Effective mass along ∇z from the ground state's density, in a body-centred tetragonal lattice with space group I4/mmm

In the infinite continuum, H = −∇² + (∇²√ρ)/√ρ has ground state √ρ, where

ρ = 1 + 0.3 C₁ − 0.3 C₂
C₁ = cos x cos z + cos y cos z
C₂ = cos x cos y cos 2z

The coordinates are the phases of the reciprocal basis vectors, in which ∇² = ∂x² + ∂y² + 0.75∂z². For small k along ∇z the lowest band is φ|k|². Bound φ = m/m*, which is also a mean-field condensate's superfluid fraction at this density.

Bounds are rounded outwards (lower ones down, upper ones up). Percentages come from the printed numbers.

For periodic u, the state √ρ exp(iκ(z + u)) has energy κ²J, where J = ⟨ρ|∇(z + u)|²⟩ is a mean over the cell. The best u is exact to order κ², so φ = min J/0.75. Subdivision and a term-by-term estimate prove 0.1 ≤ ρ ≤ 1.46, so φ ≥ 0.1. By Cauchy–Schwarz, any conserved current also gives a lower bound. A uniform one gives φ ≥ 1/⟨1/ρ⟩ ≥ 0.90, and straight streamlines (Leggett) the mean of each line's harmonic mean, φ ≥ 0.92. At fixed z, ρ averages to 1, so no u(z) improves on φ ≤ 1.

Any u has a residual r = ∇·ρ∇(z + u), and correcting it would lower J by exactly ⟨r (−∇·ρ∇)⁻¹ r⟩. Replacing ρ there by its extremes puts the minimum between J − R/0.1 and J − R/1.46, where R = ⟨r (−∇²)⁻¹ r⟩. These ten waves are needed, with −∇²f = tf:

wave | t | mean square
f₁ = cos x sin z + cos y sin z | 1.75 | 1/2
f₂ = cos x cos y sin 2z | 5 | 1/8
f₃ = sin 2z | 3 | 1/2
f₄ = cos 2x cos y sin z + cos x cos 2y sin z | 5.75 | 1/4
f₅ = cos 2x sin 2z + cos 2y sin 2z | 7 | 1/2
f₆ = cos x sin 3z + cos y sin 3z | 7.75 | 1/2
f₇ = cos 2x cos y sin 3z + cos x cos 2y sin 3z | 11.75 | 1/4
f₈ = sin 4z | 12 | 1/2
f₉ = cos 2x sin 4z + cos 2y sin 4z | 16 | 1/2
f₁₀ = cos 2x cos 2y sin 4z | 20 | 1/8

∇z·∇C₁ = −0.75 f₁ and ∇z·∇C₂ = −1.5 f₂. So u = 0 has r = −0.225 f₁ + 0.45 f₂ and R = 0.225²×(1/2)/1.75 + 0.45²×(1/8)/5 ≈ 0.01953, giving 0.739 ≤ φ ≤ 0.983, which gains nothing from below. Next vary u in f₁ and f₂.

−∇·(C₁∇f₁) = (5/2) f₂ + (3/4) f₃ + (7/8) f₅
−∇·(C₂∇f₁) = (3/16) f₁ − (5/16) f₄ + (9/16) f₆ + (17/16) f₇
−∇·(C₁∇f₂) = (5/8) f₁ + (9/8) f₄ + (11/8) f₆ + (15/8) f₇
−∇·(C₂∇f₂) = (3/4) f₈ + f₉ + (5/4) f₁₀

With coefficients c₁ and c₂, J = 0.75 + 0.225 c₁ − 0.1125 c₂ + 0.846875 c₁² + 0.1875 c₁c₂ + 0.625 c₂². Near its minimum, u = −0.15 f₁ + 0.11 f₂ has J ≈ 0.7274 and
r = 0.0084375 f₁ + 0.0125 f₂ + 0.03375 f₃ − 0.0230625 f₄ + 0.039375 f₅ − 0.0706875 f₆ − 0.1096875 f₇ + 0.02475 f₈ + 0.033 f₉ + 0.04125 f₁₀.
Then R ≈ 0.000997 (its largest parts being 32% from f₆, 26% from f₇ and 19% from f₃), so 0.956 ≤ φ ≤ 0.969. The best u has the symmetry of ∇z·∇ρ, and all such waves up to a cutoff give:

symmetrized waves in u | J/0.75 ≤ | φ ≥ | φ ≤ | width/(1 − φ) | time
3 with t ≤ 5 | 0.970 | 0.958 | 0.969 | 34% | 2 ms
7 with t ≤ 9.75 | 0.9688 | 0.9620 | 0.9684 | 20% | 0.9 ms
16 with t ≤ 17.75 | 0.9680 | 0.9665 | 0.9679 | 4.3% | 6 ms
38 with t ≤ 31.75 | 0.96776 | 0.96752 | 0.96775 | 0.71% | 2 ms
85 with t ≤ 59.75 | 0.967720 | 0.967685 | 0.967717 | 0.099% | 7 ms
188 with t ≤ 103 | 0.9677128 | 0.9677090 | 0.9677126 | 0.011% | 15 ms
414 with t ≤ 179 | 0.96771199 | 0.96771177 | 0.96771198 | 0.00065% | 27 ms

So 1.03336532 ≤ m*/m ≤ 1.03336555. Second order in ρ − 1 gives 1 − 0.01953/0.75, which is provably too high, by about 19% of 1 − φ. Along ∇x, φ lies in [0.9830, 0.9831], so that direction is lighter.

Changing the modulation gives:

ρ | second order | certified φ
1 + 0.15 C₁ − 0.15 C₂ | 0.9935 | [0.9929, 0.9930]
1 − 0.15 C₁ + 0.15 C₂ | 0.9935 | [0.9938, 0.9939]
1 − 0.3 C₂ | 0.9933 | [0.9931, 0.9932]
1 + 0.3 C₁ | 0.9807 | [0.9800, 0.9801]